Gap of an XYZ ferromagnet at its factorizing field on the stack of honeycomb layers

Spins ½ sit on the stack of honeycomb layers (each site has 3 in-plane bonds and 2 interlayer bonds). H sums a term h over the bonds: P + Q on in-plane bonds and (1/2)P + (1/2)Q on interlayer bonds, where P projects on |↑↑⟩ − 2|↓↓⟩ and Q on the singlet. Bound the least nonzero level Δ in the limit of large tori.

All bounds are rounded outwards (lower ones down, upper ones up). The percentage width comes from the printed bounds.

In Pauli matrices, h = 1/2 − (9/20)XX′ − (1/20)YY′ − (3/20)(Z + Z′) on in-plane bonds and h = 1/4 − (9/40)XX′ − (1/40)YY′ − (3/40)(Z + Z′) on interlayer bonds. The two uniform products of |↑⟩ ± (√2/2)|↓⟩ have zero energy, and overlap by 1/3 per site. This H also governs the second moments of a random circuit of Haar gates on sites of dimension 3.

Upper bounds. Call one ground state's spin 0 and the orthogonal spin 1. Then h on in-plane bonds gives 01 the energy 9/10 and 11 the energy 1/5, with amplitude −1/10 for 01 ↔ 10 and −√2/5 for 01 ↔ 11; h on interlayer bonds gives 01 the energy 9/20 and 11 the energy 1/10, with amplitude −1/20 for 01 ↔ 10 and −√2/10 for 01 ↔ 11. Waves of a few flips become orthogonal to both ground states on large tori. One flip spread evenly over all sites costs 3 × 4/5 + 2 × 2/5 = 16/5. The normalized uniform waves of one flip, two on in-plane bonds and two on interlayer bonds have the matrix [[16/5,−2√3/5,−√2/5], [−2√3/5,28/5,0], [−√2/5,0,32/5]], whose lowest level gives Δ ≤ 3.00. Bloch waves of all configurations within 1, 2 moves of one flip (7, 41 per cell, 0.05 s) give 3.00, 2.98, and 91.3% of the best one's weight is on single flips. Allowing up to 4 moves gains nothing in the first 3 digits.

Lower bounds come from H² ≥ γH. In H², products of disjoint bonds are ≥ 0, and adjacent ones obey {h,h′} ≥ −c(h + h′), with c set by the worse parity sector of three spins:
in-plane then in-plane, on ↑↑↑, ↓↓↑, ↓↑↓, ↑↓↓: h + h′ = [[4,−4,0,−4], [−4,13,−5,0], [0,−5,10,−5], [−4,0,−5,13]]/10, {h,h′} = [[8,−28,40,−28], [−28,80,−65,41], [40,−65,50,−65], [−28,41,−65,80]]/100, c = 3/10
in-plane then interlayer, on ↑↑↑, ↓↓↑, ↓↑↓, ↑↓↓: h + h′ = [[6,−8,0,−4], [−8,21,−5,0], [0,−5,15,−10], [−4,0,−10,18]]/20, {h,h′} = [[8,−28,40,−28], [−28,80,−65,41], [40,−65,50,−65], [−28,41,−65,80]]/200, c = 3√2/20 ≤ 0.213
interlayer then interlayer, on ↑↑↑, ↓↓↑, ↓↑↓, ↑↓↓: h + h′ = [[4,−4,0,−4], [−4,13,−5,0], [0,−5,10,−5], [−4,0,−5,13]]/20, {h,h′} = [[8,−28,40,−28], [−28,80,−65,41], [40,−65,50,−65], [−28,41,−65,80]]/400, c = 3/20
Also h² = h on in-plane bonds and h² = (1/2)h on interlayer bonds. So the weakest bonds, the interlayer ones, are left with γ = 1/2 − 6 × 0.213 − 2 × 0.15 ≈ −1.1, which proves nothing.

Knabe's argument squares the star of bonds at each site, which counts each adjacent pair once and each h² twice. The star of 5 has gap ≥ 0.434. Then the weakest bonds, the in-plane ones, are left with γ = 0.434 + 0.434 − 1 ≈ −0.13, which proves nothing.
The squares of bonds have gap (15 − √61)/10 ≥ 0.718. Square each instead, correct the count of h², and pay c for the adjacent pairs left over. Then the weakest bonds, the in-plane ones, are left with γ = 2 × 0.718 − 1 − 4 × 0.3 ≈ −0.76, which proves nothing.

A semidefinite program instead splits H² − γH, sharing out its nearby products and each P and Q among clusters so that every cluster's operator is ≥ 0:
clusters added | shapes so far | unknown weights | Δ ≥ | seconds
three connected sites | 3 | 8 | fails (≈ −1.1) | 0.02
a site with its neighbours and all their mutual bonds | 4 | 15 | 0.350 | 0.07
loops of 4 and 6 sites | 6 | 27 | 1.07 | 0.1
all connected sets of 4 | 16 | 90 | 1.07 | 0.2
all connected sets of 5 | 46 | 449 | 1.27 | 1
two loops with a common bond, up to 7 sites | 48 | 477 | 1.98 | 1
Without the products of disjoint bonds, the last row would give 0.350.

So 1.98 ≤ Δ ≤ 2.98, a width of 34% of the upper bound.